A one-dimensional atom A₂B₂C with contact forces

The real line holds two bosons A of mass 5 and charge −1, two bosons B of mass 1 and charge −1 and a fixed centre C of charge 6. H = Σpᵢ²/2mᵢ + Σgᵢⱼδ(xᵢ − xⱼ) over ten pairs (ħ = 1), with the charges' products g(AA) = 1, g(AB) = 1, g(AC) = −6, g(BB) = 1 and g(BC) = −6. Is A₂B₂C stable, and where is the bottom E of its spectrum?

Decimal bounds, including those on the margin of stability, are rounded outwards (lower ones down, upper ones up). Percentages come from the printed bounds.

A pair of reduced mass μ has the cusp exp(−κ|x|), with κ = −μg: κ(AA) = −1 × 5/2 = −5/2, κ(AB) = −1 × 5/6 = −5/6, κ(AC) = 6 × 5 = 30, κ(BB) = −1 × 1/2 = −1/2 and κ(BC) = 6 × 1 = 6. So AC is bound at −½ × 30 × 6 = −90 and BC is bound at −½ × 6 × 6 = −18.

Share each particle's kinetic energy equally among its attractive pairs (one for A, one for B), which then have reduced masses μ(AC) = 5 and μ(BC) = 1. Dropping the AA, AB and BB repulsion leaves E ≥ −Σμg²/2 = −216.

Barta: E is at least the least Hψ/ψ of any positive ψ. The product ψ of the ten cusps cancels every δ, and decays in each gap at the rate a = Σκ of the pairs spanning it. With vᵢ = −∂ᵢ ln ψ/mᵢ, the 16 orderings up to reflection have
ordering | a | v | Hψ/ψ = −Σ½mv² | probability, rounded to sum to 1
AABBC | 155/6, 170/3, 383/6, 72 | −31/6, −37/6, −43/6, −49/6, 0 | −1325/6 | 0.0009
AABCB | 155/6, 170/3, 383/6, 23/6 | −31/6, −37/6, −43/6, 0, 23/6 | −1169/6 | 0.0169
AACBB | 155/6, 170/3, 26/3, 23/6 | −31/6, −37/6, 0, 29/6, 23/6 | −1085/6 | 0.1242
ABABC | 155/6, 94/3, 383/6, 72 | −31/6, −11/2, −13/2, −49/6, 0 | −1325/6 | 0.0016
ABACB | 155/6, 94/3, 383/6, 23/6 | −31/6, −11/2, −13/2, 0, 23/6 | −1169/6 | 0.0305
ABBAC | 155/6, 94/3, 227/6, 72 | −31/6, −11/2, −13/2, −41/6, 0 | −3955/18 | 0.0027
ABBCA | 155/6, 94/3, 227/6, 155/6 | −31/6, −11/2, −13/2, 0, 31/6 | −3055/18 | 0.0076
ABCAB | 155/6, 94/3, 94/3, 23/6 | −31/6, −11/2, 0, 11/2, 23/6 | −989/6 | 0.0622
ABCBA | 155/6, 94/3, 94/3, 155/6 | −31/6, −11/2, 0, 11/2, 31/6 | −2947/18 | 0.0046
ACABB | 155/6, 227/6, 26/3, 23/6 | −31/6, 0, 35/6, 29/6, 23/6 | −1025/6 | 0.1861
ACBAB | 155/6, 227/6, 94/3, 23/6 | −31/6, 0, 13/2, 11/2, 23/6 | −1025/6 | 0.0515
BAABC | 23/6, 94/3, 383/6, 72 | −23/6, −11/2, −13/2, −49/6, 0 | −3995/18 | 0.0109
BAACB | 23/6, 94/3, 383/6, 23/6 | −23/6, −11/2, −13/2, 0, 23/6 | −3527/18 | 0.2056
BABAC | 23/6, 94/3, 227/6, 72 | −23/6, −11/2, −13/2, −41/6, 0 | −1325/6 | 0.0185
BACAB | 23/6, 94/3, 94/3, 23/6 | −23/6, −11/2, 0, 11/2, 23/6 | −2987/18 | 0.2094
BBAAC | 23/6, 26/3, 227/6, 72 | −23/6, −29/6, −35/6, −41/6, 0 | −1325/6 | 0.0668
The least value, in BAABC, proves E ≥ −3995/18 ≥ −221.9445. The probabilities go as 1/Πa, halved for ABCBA and BACAB with no separate mirror image, and averaging with their unrounded values gives E ≤ −182.0183.

The v need not be a gradient. Squaring ∂ᵢ + mᵢvᵢ proves E ≥ −max Σ½mv² whenever the separation speeds of two neighbours, before and after their exchange, add up to at least −2g: −2 for AA, −2 for AB, 12 for AC, −2 for BB and 12 for BC. The centre C keeps v = 0. The optimum rounds to this, with v reversed and negated in mirror images.
ordering | v | Σ½mv²
AABBC | −4.55, −5.55, −6.83, −7.83, 0 | 182.7414
AABCB | −4.92, −5.92, −7.25, 0, 4.17 | 183.1077
AACBB | −5.21, −6.21, 0, 4.75, 3.75 | 182.583
ABABC | −4.64, −5.14, −5.86, −7.79, 0 | 183.22485
ABACB | −4.99, −5.53, −6.2, 0, 4.21 | 182.50275
ABBAC | −4.68, −5.12, −6.12, −6.19, 0 | 182.38065
ABBCA | −5.06, −5.33, −6.33, 0, 5.81 | 182.63815
ABCAB | −5.43, −5.79, 0, 5.8, 3.98 | 182.4945
ABCBA | −5.49, −5.67, 0, 5.67, 5.49 | 182.8494
ACABB | −5.72, 0, 5.79, 4.59, 3.59 | 182.58435
ACBAB | −5.78, 0, 6.21, 5.41, 3.68 | 182.7445
BAABC | −3.41, −4.91, −5.91, −7.68, 0 | 182.89575
BAACB | −3.78, −5.24, −6.24, 0, 4.32 | 182.4634
BABAC | −3.41, −4.97, −5.99, −6.22, 0 | 182.22735
BACAB | −4.12, −5.76, 0, 5.76, 4.12 | 182.8624
BBAAC | −3.3, −4.3, −5.28, −6.28, 0 | 182.982
In BAACB, for instance, BA has −1.46 − 0.54 = −2 with ABACB, AA has 2 × (−1) = −2, AC has 6.24 + 5.76 = 12 with BACAB and CB has 4.32 + 7.68 = 12 with BAABC. Hence E ≥ −183.22485.

For an upper bound, let the rate in a gap depend freely on the two groups that it separates: a = 26.7 for A–AB₂C, 4 for B–A₂BC, 69.9 for C–A₂B₂, 56.9 for A₂–B₂C, 31.9 for AB–ABC, 37.7 for AC–AB₂, 8.7 for B₂–A₂C and 63.1 for BC–A₂B.
ordering | probability | v | Σ½mv² | contacts Σga
AABBC | 0.0010 | −5.34, −6.04, −6.2, −6.8, 0 | 204.8 | 26.7 + 56.9 + 63.1 − 419.4 = −272.7
AABCB | 0.0172 | −5.34, −6.04, −6.2, 0, 4 | 189.7 | 26.7 + 56.9 − 378.6 − 24 = −319
AACBB | 0.1246 | −5.34, −6.04, 0, 4.7, 4 | 181.5 | 26.7 − 341.4 − 52.2 + 4 = −362.9
ABABC | 0.0018 | −5.34, −5.2, −6.24, −6.8, 0 | 205.3 | 26.7 + 31.9 + 63.1 − 419.4 = −297.7
ABACB | 0.0306 | −5.34, −5.2, −6.24, 0, 4 | 190.2 | 26.7 + 31.9 − 378.6 − 24 = −344
ABBAC | 0.0029 | −5.34, −5.2, −5.8, −6.44, 0 | 205.3 | 26.7 + 31.9 + 37.7 − 419.4 = −323.1
ABBCA | 0.0077 | −5.34, −5.2, −5.8, 0, 5.34 | 172.9 | 26.7 + 31.9 − 226.2 − 160.2 = −327.8
ABCAB | 0.0606 | −5.34, −5.2, 0, 5.58, 4 | 170.7 | 26.7 − 191.4 − 191.4 + 4 = −352.1
ABCBA | 0.0045 | −5.34, −5.2, 0, 5.2, 5.34 | 169.6 | 26.7 − 191.4 − 191.4 + 26.7 = −329.4
ACABB | 0.1880 | −5.34, 0, 5.8, 4.7, 4 | 174.4 | −160.2 − 226.2 + 8.7 + 4 = −373.7
ACBAB | 0.0513 | −5.34, 0, 5.8, 5.58, 4 | 174.0 | −160.2 − 226.2 + 31.9 + 4 = −350.5
BAABC | 0.0117 | −4, −5.58, −6.24, −6.8, 0 | 206.3 | 4 + 31.9 + 63.1 − 419.4 = −320.4
BAACB | 0.2045 | −4, −5.58, −6.24, 0, 4 | 191.2 | 4 + 31.9 − 378.6 − 24 = −366.7
BABAC | 0.0196 | −4, −5.58, −5.8, −6.44, 0 | 206.3 | 4 + 31.9 + 37.7 − 419.4 = −345.8
BACAB | 0.2022 | −4, −5.58, 0, 5.58, 4 | 171.7 | 4 − 191.4 − 191.4 + 4 = −374.8
BBAAC | 0.0718 | −4, −4.7, −5.8, −6.44, 0 | 206.8 | 4 + 8.7 + 37.7 − 419.4 = −369
The unrounded entries give E ≤ −182.2123, and sums of 3, 8 and 24 such functions, with identical particles told apart and then symmetrized, give −182.2738, −182.3402 and −182.3891 (3.5 s).

Against E ≤ −182.3891, relative gaps are 18% for shared kinetic energy, 22% for Barta and 0.14% for the unrounded v, whose bound is −182.6534 (50 ms). Dropping the AA repulsion lowers that to −196.573. Dropping the AB repulsion lowers that to −199.100. Dropping the BB repulsion lowers that to −184.653. Uncertified, the optimum's multipliers (and the trial state) give probability 0.202 (0.204) to BAACB, 0.188 (0.198) to BACAB and 0.192 (0.190) to ACABB, the trial state's three likeliest orderings, while ⟨δ⟩ is 12.98 (13.28) for AA, 3.46 (3.51) for AB, 28.54 (28.54) for AC, 1.81 (1.88) for BB and 4.29 (4.30) for BC.

The same bound on the fragments gives thresholds of at least −175.2916 for B + A₂BC, at least −165.9381 for B₂ + A₂C, at least −114.3108 for A + AB₂C, at least −103.3588 for AB + ABC, −90 for AC + AB₂, at least −33.1877 for A₂ + B₂C, −18 for BC + A₂B and 0 for C + A₂B₂. So A₂B₂C is stable, by at least 7.0975, or about 3.9% of |E|.